Is there a gap in a weighted Fredkin chain?

Each site of an infinite chain has the states |u⟩, |d⟩, and H = Σhᵢ, where hᵢ acts on 3 consecutive sites as P₁ + P₂ + P₃, with orthogonal projectors on
P₁: 2|udu⟩ − |uud⟩
P₂: 2|dud⟩ − |udd⟩
P₃: |uuu⟩
Bound Δ, the infimum of the positive spectrum over all finite defects and domain walls between zero-energy states.

All bounds are rounded outwards (lower ones down, upper ones up). The percentage width comes from the printed bounds, as does the percentage after “at least”, which is rounded down.

The moves conserve the count N(d). Up to period 3, the repeating pattern on which no term acts is d.

Upper bounds. H maps a finite defect in such patterns only to other shapes and positions of it, and any positive level among these is at least Δ (z is the Bloch phase per step, tried at ±1). A search of hundreds of defects for low levels gave these examples:
- …ddd u ddd… only hops, in steps of 1. On it 5H = 5 − 2z − 2z⁻¹. At z = 1 this is 1/5.
- …ddd uu ddd… reaches more than 1000 shapes. Keeping 3, 10, 40, 200, 1000 of them, always adding the narrowest neighbour (widths up to 4, 11, 41, 201, 1001), and minimizing ⟨H²⟩/⟨H⟩, which ignores zero modes, gives Δ ≤ 0.140, 0.0916, 0.0915, 0.0915, 0.0915, the last at z = 1.

On 4 sites, h₁+h₂ splits the strings on which it acts into connected classes:
uuuu: 2
uuud uudu uduu: [[6,−2,0], [−2,5,−2], [0,−2,4]]/5, eigenvalues 2/5, 1, 8/5
uudd udud: [[2,−4], [−4,8]]/5, eigenvalues 0, 2
uddu duud dudu: [[1,0,−2], [0,1,−2], [−2,−2,8]]/5, eigenvalues 0, 1/5, 9/5
uddd dudd ddud: [[1,−2,0], [−2,5,−2], [0,−2,4]]/5, eigenvalues 0, 3/5, 7/5
duuu: 1

On 5 sites, h₁+h₂+h₃ has these lowest classes:
uuudd uudud uuddu uduud ududu: [[7,−4,0,0,0], [−4,9,0,−2,0], [0,0,2,0,−4], [0,−2,0,5,−2], [0,0,−4,−2,12]]/5, characteristic polynomial 625x⁵ − 4375x⁴ + 10525x³ − 10125x² + 3566x − 256, eigenvalues 0.0950, 0.589, 1.07, 2.47, …
uuddd ududd uddud duudd dudud: [[2,−4,0,0,0], [−4,9,−2,0,0], [0,−2,5,0,−2], [0,0,0,2,−4], [0,0,−2,−4,12]]/5, characteristic polynomial x(625x⁴ − 3750x³ + 7025x² − 4100x + 356), eigenvalues 0, 0.105, 0.874, 2.25, 2.77
udduu duuud duudu duduu: [[1,0,0,−2], [0,6,−2,0], [0,−2,5,−2], [−2,0,−2,8]]/5, characteristic polynomial 125x⁴ − 500x³ + 625x² − 250x + 16, eigenvalues 0.0784, 0.612, 1.39, 1.92
udddu duddu dduud ddudu: [[1,−2,0,0], [−2,5,0,−2], [0,0,1,−2], [0,−2,−2,8]]/5, characteristic polynomial x(x − 1)(5x² − 10x + 1), eigenvalues 0, (5 − 2√5)/5, 1, (5 + 2√5)/5
udddd duddd ddudd dddud: [[1,−2,0,0], [−2,5,−2,0], [0,−2,5,−2], [0,0,−2,4]]/5, characteristic polynomial x(x − 1)(25x² − 50x + 17), eigenvalues 0, (5 − 2√2)/5, 1, (5 + 2√2)/5

Lower bounds. Let εₘ be the least nonzero level of m consecutive terms with open ends. Terms more than 2 apart commute, so their products are ≥ 0, and ‖h‖ ≤ 1. Squaring the block and adding its translates, as Knabe did, then gives Δ ≥ (mεₘ − 2²)/(m − 2), which no length below makes positive. More flexibly, a semidefinite program makes Σᵢⱼhᵢhⱼ/(m − |i − j|) − γΣhᵢ/m + Y⊗1 − 1⊗Y ≥ 0 on the block, where Y acts on the excited states of m − 1 terms, within each class of strings that they connect. Over all translates Y cancels and only distant products are missing, so H² ≥ γH and Δ ≥ γ.
m | largest matrix | εₘ ≥ | in the class of | unknowns in Y | γ | seconds
3 | 5 | 0.0784 | udduu | 15 | fails (≈ −0.97) | 0.03
4 | 9 | 0.00937 | uudddu | 60 | fails (≈ −0.18) | 0.05
5 | 14 | 0.000819 | uuddddu | 210 | 0.0576 | 0.2
6 | 28 | 0.00005 | uudddddu | 735 | 0.0817 | 0.5
7 | 48 | 0.000003 | uuddddddu | 2541 | 0.0874 | 5
8 | 90 | 0.0000002 | uudddddddu | – | not run | 0.07
9 | 165 | 0.00000001 | uuddddddddu | – | not run | 0.2

What mattered at m = 6. Each version of that inequality is limited by a worst block state (uncertified), whose products at distance 0, 1, … add up to about the best γ, in units of its energy. With Y = 0 it has 16, 11, 34, 30, 5, 4% of its energy on successive terms, whereas Y forces equal shares.
version | % of its energy in the leading parts of h | products by distance | γ
Y = 0 | P₂: 65, P₁: 33, P₃: 2 | 1.000, −0.787, −0.480, 0.018, 0.001, 0.0001 | none
no products beyond distance 2 | P₁: 50, P₂: 50, the rest: <1 | 1.000, −0.444, −0.976 | none
full | P₂: 91, P₁: 9, the rest: <1 | 1.0000, −0.5037, −0.4231, 0.0070, 0.0012, 0.0004 | 0.0817

So 0.0874 ≤ Δ ≤ 0.0915, a width of 4.5% of the upper bound. The level ε₉ ≤ 0.00000002, with ≈0, <1, <1, 2, 7, 36, 46, 3, 6% of its energy on successive terms, lies at least 99% below Δ: the ends put it inside the bulk gap.